N-representability conditions beyond T1 and T2: 7 electrons in 6 orbitals of BS at 1.40 Å

BS, with its nuclei 1.40 Å apart along z. We keep 7 electrons in 6 atom-centred combinations of ROHF/cc-pVDZ orbitals of the doublet, and freeze the other 14. They are 1 = sp(S), 2 = px(B), 3 = px(S), 4 = py(B), 5 = py(S), 6 = sp(B).

H = Σ h_pq E_pq + ½ Σ (pq|rs)(E_pq E_rs − δ_qr E_ps), where E_pq = a_p†a_q + b_p†b_q, and a and b annihilate up and down electrons. Our bounds are for this finite model, defined by these rounded integrals, with h_pq = h_qp, (pq|rs) = (qp|rs) = (rs|pq) and all others zero. All energies are in millihartree.
h11 = −2918, h22 = −2188, h33 = −2690, h44 = −2188, h55 = −2690, h66 = −2101, h16 = 59, h23 = −169, h45 = −169
(11|11) = 576, (11|22) = 256, (11|33) = 464, (11|44) = 256, (11|55) = 464, (11|66) = 218, (22|22) = 514, (22|33) = 306, (22|44) = 460, (22|55) = 295, (22|66) = 457, (33|33) = 503, (33|44) = 295, (33|55) = 445, (33|66) = 254, (44|44) = 514, (44|55) = 306, (44|66) = 457, (55|55) = 503, (55|66) = 254, (66|66) = 548
(12|12) = 5, (13|13) = 71, (14|14) = 5, (15|15) = 71, (16|16) = 1, (23|23) = 7, (24|24) = 27, (25|25) = 1, (26|26) = 57, (34|34) = 1, (35|35) = 29, (36|36) = 5, (45|45) = 7, (46|46) = 57, (56|56) = 5
(11|16) = −2, (11|23) = −9, (11|45) = −9, (22|23) = 2, (22|45) = 2, (33|16) = −5, (33|23) = 6, (33|45) = 5, (44|23) = 2, (44|45) = 2, (55|16) = −5, (55|23) = 5, (55|45) = 6, (66|16) = 3, (66|23) = −11, (66|45) = −11
(12|13) = −12, (12|26) = −7, (12|36) = 3, (13|26) = 5, (13|36) = −8, (14|15) = −12, (14|46) = −7, (14|56) = 3, (15|46) = 5, (15|56) = −8, (23|45) = 5, (24|35) = 5, (25|34) = 1, (25|35) = 1, (26|36) = −10, (34|35) = 1, (46|56) = −10

We want a narrow window on the energy E of the lowest doublet. What should we reach for if even the three-index conditions T1 and T2 aren't enough? The variational 2-RDM (two-electron reduced density matrix) lower bound, or bootstrap, is a semidefinite program. Its unknowns are the one- and two-body moments (expectation values), and it minimizes ⟨H⟩ under conditions that the true state meets. The moments that it finds, the minimizer, need not be those of any state. They can be taken real, and averaged over spin rotations and the changes of orbitals' signs that leave H unchanged. For an open shell, averaging over rotations makes the program smaller but the bound weaker. We start with the sum rules ⟨N⟩ = 7, ⟨E_pq N⟩ = 7⟨E_pq⟩ and ⟨S²⟩ = ¾, and with ⟨O†O⟩ ≥ 0 for every O that removes two electrons (the P condition), adds two (Q) or moves one (G). Once we have added the three-index conditions, we set a target for the gap. At each step we try several further conditions, and keep the cheapest that meets the target, or else the cheapest that gains at least two thirds as much as the best.

For orbital 1, say, α1 = a1†a1, β1 = b1†b1, α1′ = 1 − α1, n1 = E11, q1 = n1 − 1, S1 is its spin, and s1 projects on single occupation. A configuration lists the number of electrons in each orbital. The upper bound comes from a trial state, here the lowest doublet eigenvector, at −11154.311. Its main configurations, with their weights rounded down, are 202111 25.0%, 211021 25.0%, 211111 22.9%, 202021 13.1%, 202201 3.9%, 220021 3.9%. Numbers are computed in floating point unless they are called proved. Proved bounds are rounded outwards. Unproved energies and gains can be off by 1 in their last digit, as we round them so that they add up. Working uses the printed numbers, an expectation value given without working uses the unrounded moments, and a 0 may be a small number rounded.

P, Q and G give −11159.724, which leaves a gap of 5.413. We show a few of the moments, rounded, in units of 10⁻⁴. We mostly pick ones that differ a lot from the trial state's, or that a test below depends on.
moment | meaning | trial state | minimizer
S2·S6 | spin correlation of px(B) and sp(B) | 476 | 656
S3·S6 | spin correlation of px(S) and sp(B) | −544 | −670
S4·S5 | spin correlation of py(B) and py(S) | −3715 | −3813
S4·S6 | spin correlation of py(B) and sp(B) | 476 | 656
S5·S6 | spin correlation of py(S) and sp(B) | −544 | −670
E61 | an electron from sp(S) to sp(B) | −1198 | −1236
E31² | a pair from sp(S) to px(S) | −109 | −147
Against the trial state, the minimizer changes the terms of H that move no electrons by −5.33. Among the others, it saves most on moving an electron from sp(S) to sp(B) (−0.38), then a pair from sp(S) to px(S) (−0.27), then a pair from sp(S) to py(S) (−0.27).

Erdahl's T1 condition is ⟨O†O + OO†⟩ ≥ 0 for any sum O of products of three annihilators. The three-body terms cancel. T2 is like T1, but for products of a creator followed by two annihilators. The negative eigenvalues of the whole T1 matrix, over spin orbitals, add up to −973 in those units, with most weight on products of the orbitals 236 (19%), 456 (19%), 256 (9%) and 346 (9%). Those of T2 add up to −3871, led by 2†26 (5%), 4†46 (5%), 6†23 (4%) and 6†45 (4%).

To find the numbered tests, we scan thousands of simple inequalities at the minimizer, and pick a few that it breaks, favouring short ones with a large estimated gain.

(1) This tests the spins and occupations of py(B), py(S) and sp(B) with the T1 operators u = a4a5b6 and v = b4a5a6, writing (u,v) for ⟨u†v + vu†⟩.
(u,u) = ⟨α4α5β6 + α4′α5′β6′⟩ = ⟨¼ + ¼ q4q5 + ¼ q4q6 + ¼ q5q6 + ⅓ S4·S5 − ⅓ S4·S6 − ⅓ S5·S6⟩ = 2500 + ¼(−4834) + ¼(−134) + ¼(110) + ⅓(−3813) − ⅓(656) − ⅓(−670) ≈ 19.2
(v,v) = ⟨β4α5α6 + β4′α5′α6′⟩ = ⟨¼ + ¼ q4q5 + ¼ q4q6 + ¼ q5q6 − ⅓ S4·S5 − ⅓ S4·S6 + ⅓ S5·S6⟩ = 2500 + ¼(−4834) + ¼(−134) + ¼(110) − ⅓(−3813) − ⅓(656) + ⅓(−670) = 2114.5
(u,v) = ⟨−a4†b6†b4a6⟩ = ⟨⅔ S4·S6⟩ = ⅔(656) ≈ 437
For O = 5u − v, (O,O) = 25(19.2) + 2114.5 − 10(437) = −1775.5, which is impossible. The trial state gives 310.

(2) W = 5 S4·S5 − 3 S4·S6 vanishes unless py(B) has an unpaired electron. If only orbital 5 has one too, W ≥ −15/4, and if only 6 has, W ≥ −¾. If both have, W is ½ in the quartet and −4 or 3 in the doublets. So W ≥ −4 s4.
⟨4 s4 + 5 S4·S5 − 3 S4·S6⟩ = 4(5133) + 5(−3813) − 3(656) = −501, which is impossible. The trial state gives 229.

T2′ extends T2 by letting each of its two squares add its own single annihilators, on any of the same orbitals, to O.
Adding all of T1, which costs 2695, leaves 1.548. Adding all of T2′ as well, which costs 30201, leaves 0.552.

Step 1. Together they give −11154.863, which leaves a gap of 0.552. We set a target of 0.05.
moment | meaning | trial state | minimizer
S2·S6 | spin correlation of px(B) and sp(B) | 476 | 489
S3·S6 | spin correlation of px(S) and sp(B) | −544 | −567
S5·S6 | spin correlation of py(S) and sp(B) | −544 | −567
E31² | a pair from sp(S) to px(S) | −109 | −112
E32E54 | electrons from px(B) to px(S) and from py(B) to py(S) | 6544 | 6467
Against the trial state, the minimizer changes the terms of H that move no electrons by −1.26. Among the others, it saves most on moving two electrons from px(B) and py(B) to px(S) and py(S) (−0.07).

We can ask that a few orbitals have a positive reduced density matrix, with only the electron numbers and spins that the other orbitals can complete. Its higher moments are new unknowns, shared with any other condition on those orbitals. Three-positivity is ⟨O†O⟩ ≥ 0 for every O with terms of degree one and three, with the three-body moments as new unknowns.
A condition's cost is its number of Lagrange multipliers: one for an equation or inequality, and r(r + 1)/2 for each spin block with r rows, which makes 2034 for P, Q and G. Its least eigenvalue is that of its matrix at the current minimizer, in the moments' units, with a row for each distinct product of operators. Its gain is the rise in the bound when we add it and solve again. A density matrix has a row for each allowed state. Higher moments are chosen to make the least eigenvalue as large as possible, even where kept conditions share them.
To search for good orbitals for a type and size of condition, we find its least eigenvalue on up to 20 sets, and try those where it is lowest. Other candidates may just take the orbitals of a numbered test.
condition | cost | least eigenvalue | gain
density matrix of {2,3,4} | 104 | −0.01 | 0.002
density matrix of {2,3,4,5} | 846 | −0.08 | 0.041
density matrix of {2,3,4,6} | 846 | −0.07 | 0.162
density matrix of {2,4,5,6} | 846 | −0.07 | 0.162
density matrices of all triples | 2080 | −0.06 | 0.014
three-positivity on {2,4,5,6} | 5732 | −2.2 | 0.078
three-positivity on {1,2,4,5,6} | 21330 | −2.9 | 0.131
three-positivity on {2,3,4,5,6} | 21330 | −6.8 | 0.390
We keep three-positivity on {2,3,4,5,6}, and the gap falls to 0.162.

Step 2. The unit is now 10⁻⁵.
moment | meaning | trial state | minimizer
S1·S6 | spin correlation of sp(S) and sp(B) | 0 | −49
S3·S6 | spin correlation of px(S) and sp(B) | −5445 | −5518
S5·S6 | spin correlation of py(S) and sp(B) | −5445 | −5518
E61 | an electron from sp(S) to sp(B) | −11983 | −12040
E32E54 | electrons from px(B) to px(S) and from py(B) to py(S) | 65441 | 65293

The Brillouin conditions are ⟨[H, E_pq]⟩ = 0, which holds in any eigenstate.
condition | cost | least eigenvalue | gain
Brillouin conditions | 15 | – | 0.000
density matrix of {1,3,5} | 104 | 0.21 | 0.000
density matrix of {1,2,4,6} | 846 | −0.44 | 0.046
density matrix of {1,3,4,6} | 846 | −0.36 | 0.035
density matrix of {1,3,5,6} | 846 | −0.42 | 0.035
density matrix of {2,4,5,6} | 846 | −0.16 | 0.043
three-positivity on {1,2,4,6} | 5732 | −4.2 | 0.004
three-positivity on {1,2,3,4,6} | 21330 | −14 | 0.041
three-positivity on {1,2,4,5,6} | 21330 | −14 | 0.041
We keep the density matrix of {1,2,4,6}, and the gap falls to 0.116.

Step 3. The unit is now 10⁻⁶.
moment | meaning | trial state | minimizer
S1·S3 | spin correlation of sp(S) and px(S) | −142 | −126
S1·S5 | spin correlation of sp(S) and py(S) | −142 | −126
S3·S6 | spin correlation of px(S) and sp(B) | −54447 | −54996
S5·S6 | spin correlation of py(S) and sp(B) | −54447 | −54996
E61 | an electron from sp(S) to sp(B) | −119833 | −120283

(3) While sp(S) holds one electron, the other orbitals have spin 0 or 1, to make ½ in all. Then S1·S = ½(S² + S1² − (S − S1)²) is ¾ or −¼. So S1·S ≤ ¾ s1.
⟨S1·S⟩ = ⟨¾ s1 + S1·S2 + S1·S3 + S1·S4 + S1·S5 + S1·S6⟩ = ¾(16873) + 144 + (−126) + 144 + (−126) + (−1) ≈ 12690
⟨¾ s1 − S1·S⟩ = ¾(16873) − 12690 ≈ −35, which is impossible. The trial state gives 9.5.

condition | cost | least eigenvalue | gain
(3) for every choice of orbitals | 6 | – | 0.004
density matrix of {1,3,5} | 104 | 0.73 | 0.000
density matrix of {1,2,3,6} | 846 | −0.48 | 0.008
density matrix of {2,3,4,6} | 846 | −0.67 | 0.056
density matrix of {2,4,5,6} | 846 | −0.67 | 0.056
three-positivity on {1,4,5,6} | 5732 | −16 | 0.004
three-positivity on {1,2,3,5,6} | 21330 | −18 | 0.015
three-positivity on {1,3,4,5,6} | 21330 | −18 | 0.015
The last addition has raised the gain of the density matrix of {2,4,5,6} from 0.043 to 0.056. We keep the density matrix of {2,3,4,6}, and the gap falls to 0.060.

Step 4. The unit is now 10⁻⁵.
moment | meaning | trial state | minimizer
S1·S2 | spin correlation of sp(S) and px(B) | 14 | 21
S4·S6 | spin correlation of py(B) and sp(B) | 4756 | 4799
S5·S6 | spin correlation of py(S) and sp(B) | −5445 | −5500
E61 | an electron from sp(S) to sp(B) | −11983 | −11988
E31² | a pair from sp(S) to px(S) | −1092 | −1107
Against the trial state, the minimizer changes the terms of H that move no electrons by −0.091. Among the others, it saves most on moving an electron from sp(S) to sp(B) (−0.011), then a pair from sp(S) to px(S) (−0.010), then two electrons from sp(S) and px(S) to px(B) and sp(B) (−0.008).

condition | cost | least eigenvalue | gain
density matrix of {1,3,5} | 104 | 0.07 | 0.000
density matrix of {1,2,3,6} | 846 | −0.06 | 0.009
density matrix of {1,4,5,6} | 846 | −0.05 | 0.007
density matrix of {2,4,5,6} | 846 | −0.05 | 0.018
three-positivity on {1,2,3,6} | 5732 | −1.7 | 0.004
three-positivity on {1,2,3,4,6} | 21330 | −2.5 | 0.016
three-positivity on {1,2,3,5,6} | 21330 | −2.5 | 0.015
We keep the density matrix of {2,4,5,6}, and the gap falls to 0.042.

These four additions cost 23868, and meet the target. Leaving out each addition in turn would lose 0.042, 0.050, 0.018 and 0.018. With our additions but without T2′, the gap would be 0.071. For the member of the multiplet with Sz = S, which S₊ annihilates, instead of the average over rotations, P, Q, G, T1 and T2′ alone would leave 0.087.

For the conditions that we kept, the Lagrange multipliers write H as a constant plus terms with nonnegative expectation values (a sum-of-squares certificate, too long to print). Rounding them and the trial state, checking in exact arithmetic and rounding the result outwards proves −11154.354 ≤ E ≤ −11154.311.
Evaluating the certificate in the trial state shows where the remaining gap is, rounded so as to add up: 0.003 in Q, 0.005 in G, 0.023 in all of T2′, 0.004 in three-positivity on {2,3,4,5,6}, 0.003 in the density matrix of {1,2,4,6}, 0.002 in the density matrix of {2,3,4,6} and 0.002 in the density matrix of {2,4,5,6}. The other conditions have under 0.001 each.